Masses 1, 5, 5 and 10 with charges 3, 1, 2 and 3 in a 3D trap, at coupling 0.2

In the 3D continuum (ħ = 1), with no exchange symmetry imposed,
H = p₁²/2 + p₂²/10 + p₃²/10 + p₄²/20 + 3r₁²/2 + r₂²/2 + r₃² + 3r₄²/2 + 0.6/r₁₂ + 1.2/r₁₃ + 1.8/r₁₄ + 0.4/r₂₃ + 0.6/r₂₄ + 1.2/r₃₄.
Bound the lowest energy E.

Final and intermediate bounds are rounded outwards (lower ones down, upper ones up), with their coefficients rounded in the safe direction. Gaps come from the printed bounds.

1. No repulsion. Dropping the positive repulsion leaves independent oscillators, so E ≥ (3/2)(√3 + √5/5 + √10/5 + √30/10) ≥ 5.039.

2. Tangents. By convexity in r², g/r ≥ 3g/(2d) − gr²/(2d³):
d = 1.5: 0.6/r₁₂ ≥ 0.6 − 0.178r₁₂²/2
d = 1.5: 1.2/r₁₃ ≥ 1.2 − 0.356r₁₃²/2
d = 1.4: 1.8/r₁₄ ≥ 1.9285 − 0.656r₁₄²/2
d = 1.4: 0.4/r₂₃ ≥ 0.4285 − 0.146r₂₃²/2
d = 1.3: 0.6/r₂₄ ≥ 0.6923 − 0.274r₂₄²/2
d = 1.3: 1.2/r₃₄ ≥ 1.3846 − 0.547r₃₄²/2
The potential is then at least 6.2339 + Σ Kᵢⱼrᵢ·rⱼ/2, with K = [1.81, 0.178, 0.356, 0.656; 0.178, 0.402, 0.146, 0.274; 0.356, 0.146, 0.951, 0.547; 0.656, 0.274, 0.547, 1.523].

3. A sum of squares. For symmetric B and the mass matrix M, Σ ‖(∇ⱼ + (Br)ⱼ)ψ‖²/(2mⱼ) ≥ 0 says that the kinetic energy plus r·BM⁻¹Br/2 is at least (3/2)Σ Bᵢᵢ/mᵢ. B = [1.33, 0.1, 0.19, 0.37; 0.1, 1.36, 0.15, 0.35; 0.19, 0.15, 2.08, 0.6; 0.37, 0.35, 0.6, 3.58] leaves
K − BM⁻¹B = [0.01819, −0.00085, −0.00094, 0.00164; −0.00085, 0.00533, 0.0028, −0.0015; −0.00094, 0.0028, 0.00912, 0.0018; 0.00164, −0.0015, 0.0018, 0.00796],
which is diagonally dominant, hence nonnegative. Dropping it, E ≥ 6.2339 + (3/2)(1.33 + 1.36/5 + 2.08/5 + 3.58/10) ≥ 9.797.

4. A Gaussian trial state. In exp(−r·Cr/20), ⟨pᵢ²⟩ = 0.15Cᵢᵢ, and each Cartesian component has the covariance 5C⁻¹. A component of rᵢⱼ has the variance σ² = 5(C⁻¹ᵢᵢ + C⁻¹ⱼⱼ − 2C⁻¹ᵢⱼ), and ⟨1/rᵢⱼ⟩ = √(2/π)/σ. Take C = [12, 1, 2, 5; 1, 13, 2, 4; 2, 2, 18, 7; 5, 4, 7, 31], whose leading minors are 12, 155, 2698, 70373, with C⁻¹ = [6317, −151, −325, −926; −151, 5674, −371, −624; −325, −371, 4328, −877; −926, −624, −877, 2698]/70373.
Kinetic energy: 0.075(12 + 13/5 + 18/5 + 31/10) = 1.5975
Trap: (15/2)(3·6317 + 5674 + 2·4328 + 3·2698)/70373 ≤ 4.4096
Repulsion: √(28149.2/π)·(0.6/√12293 + 1.2/√11295 + 1.8/√10867 + 0.4/√10744 + 0.6/√9620 + 1.2/√8780) ≤ 5.3722
So E ≤ 1.5975 + 4.4096 + 5.3722 ≤ 11.380.

Result: 9.797 ≤ E ≤ 11.380. The gap is 25.0% of the trial energy's rise above step 1, 6.341.

Second case. With no exchange symmetry imposed,
H = p₁²/2 + p₂²/10 + p₃²/10 + p₄²/20 + 3r₁²/2 + r₂²/2 + r₃² + 3r₄²/2 + 1.5/r₁₂ + 3/r₁₃ + 4.5/r₁₄ + 1/r₂₃ + 1.5/r₂₄ + 3/r₃₄.

1. No repulsion. Dropping the positive repulsion leaves independent oscillators, so E ≥ (3/2)(√3 + √5/5 + √10/5 + √30/10) ≥ 5.03.

2. Tangents. By convexity in r², g/r ≥ 3g/(2d) − gr²/(2d³):
d = 1.8: 1.5/r₁₂ ≥ 1.25 − 0.258r₁₂²/2
d = 1.8: 3/r₁₃ ≥ 2.5 − 0.515r₁₃²/2
d = 1.7: 4.5/r₁₄ ≥ 3.970 − 0.916r₁₄²/2
d = 2: 1/r₂₃ ≥ 0.75 − 0.125r₂₃²/2
d = 1.7: 1.5/r₂₄ ≥ 1.323 − 0.306r₂₄²/2
d = 1.7: 3/r₃₄ ≥ 2.647 − 0.611r₃₄²/2
The potential is then at least 12.44 + Σ Kᵢⱼrᵢ·rⱼ/2, with K = [1.311, 0.258, 0.515, 0.916; 0.258, 0.311, 0.125, 0.306; 0.515, 0.125, 0.749, 0.611; 0.916, 0.306, 0.611, 1.167].

3. A sum of squares. B = [1.11, 0.17, 0.32, 0.63; 0.17, 1.14, 0.08, 0.39; 0.32, 0.08, 1.72, 0.67; 0.63, 0.39, 0.67, 2.54] leaves
K − BM⁻¹B = [0.01295, 0.00085, 0.00479, 0.00054; 0.00085, 0.00569, −0.00129, 0.0002; 0.00479, −0.00129, 0.00875, 0.0025; 0.00054, 0.0002, 0.0025, 0.00474],
which is diagonally dominant, hence nonnegative. Dropping it, E ≥ 12.44 + (3/2)(1.11 + 1.14/5 + 1.72/5 + 2.54/10) ≥ 15.34.

4. A Gaussian trial state. Take C = [11, 2, 4, 7; 2, 9, 2, 4; 4, 2, 13, 8; 7, 4, 8, 22], whose leading minors are 11, 95, 1079, 15577, with C⁻¹ = [1830, −144, −256, −463; −144, 1901, −82, −270; −256, −82, 1585, −480; −463, −270, −480, 1079]/15577.
Kinetic energy: 0.075(11 + 9/5 + 13/5 + 22/10) = 1.32
Trap: (15/2)(3·1830 + 1901 + 2·1585 + 3·1079)/15577 ≤ 6.644
Repulsion: √(6230.8/π)·(1.5/√4019 + 3/√3927 + 4.5/√3835 + 1/√3650 + 1.5/√3520 + 3/√3624) ≤ 10.505
So E ≤ 1.32 + 6.644 + 10.505 ≤ 18.47.

Result: 15.34 ≤ E ≤ 18.47. The gap is 23.3% of the trial energy's rise above step 1, 13.44.

Third case. With no exchange symmetry imposed,
H = p₁²/2 + p₂²/10 + p₃²/10 + p₄²/20 + 3r₁²/2 + r₂²/2 + r₃² + 3r₄²/2 + 3/r₁₂ + 6/r₁₃ + 9/r₁₄ + 2/r₂₃ + 3/r₂₄ + 6/r₃₄.

1. No repulsion. As in the last case.

2. Tangents. By convexity in r², g/r ≥ 3g/(2d) − gr²/(2d³):
d = 2.2: 3/r₁₂ ≥ 2.045 − 0.282r₁₂²/2
d = 2.15: 6/r₁₃ ≥ 4.186 − 0.604r₁₃²/2
d = 2.112: 9/r₁₄ ≥ 6.392 − 0.956r₁₄²/2
d = 2.1: 2/r₂₃ ≥ 1.428 − 0.216r₂₃²/2
d = 2.11: 3/r₂₄ ≥ 2.132 − 0.320r₂₄²/2
d = 2.1: 6/r₃₄ ≥ 4.285 − 0.648r₃₄²/2
The potential is then at least 20.468 + Σ Kᵢⱼrᵢ·rⱼ/2, with K = [1.158, 0.282, 0.604, 0.956; 0.282, 0.182, 0.216, 0.32; 0.604, 0.216, 0.532, 0.648; 0.956, 0.32, 0.648, 1.076].

3. A sum of squares. B = [1.02, 0.2, 0.43, 0.71; 0.2, 0.71, 0.27, 0.4; 0.43, 0.27, 1.15, 0.73; 0.71, 0.4, 0.73, 2.03] leaves
K − BM⁻¹B = [0.02221, −0.00202, 0.00387, 0.00889; −0.00202, 0.0106, 0.00036, 0.00058; 0.00387, 0.00036, 0.01473, 0.00501; 0.00889, 0.00058, 0.00501, 0.02123],
which is diagonally dominant, hence nonnegative. Dropping it, E ≥ 20.468 + (3/2)(1.02 + 0.71/5 + 1.15/5 + 2.03/10) ≥ 22.86.

4. A Gaussian trial state. Take C = [10, 2, 5, 7; 2, 7, 2, 4; 5, 2, 10, 6; 7, 4, 6, 20], whose leading minors are 10, 66, 485, 6534, with C⁻¹ = [1004, −52, −350, −236; −52, 1070, −86, −170; −350, −86, 929, −139; −236, −170, −139, 485]/6534.
Kinetic energy: 0.075(10 + 7/5 + 10/5 + 20/10) = 1.155
Trap: (15/2)(3·1004 + 1070 + 2·929 + 3·485)/6534 ≤ 8.489
Repulsion: √(2613.6/π)·(3/√2178 + 6/√2633 + 9/√1961 + 2/√2171 + 3/√1895 + 6/√1692) ≤ 18.522
So E ≤ 1.155 + 8.489 + 18.522 ≤ 28.17.

Result: 22.86 ≤ E ≤ 28.17. The gap is 22.9% of the trial energy's rise above step 1, 23.14.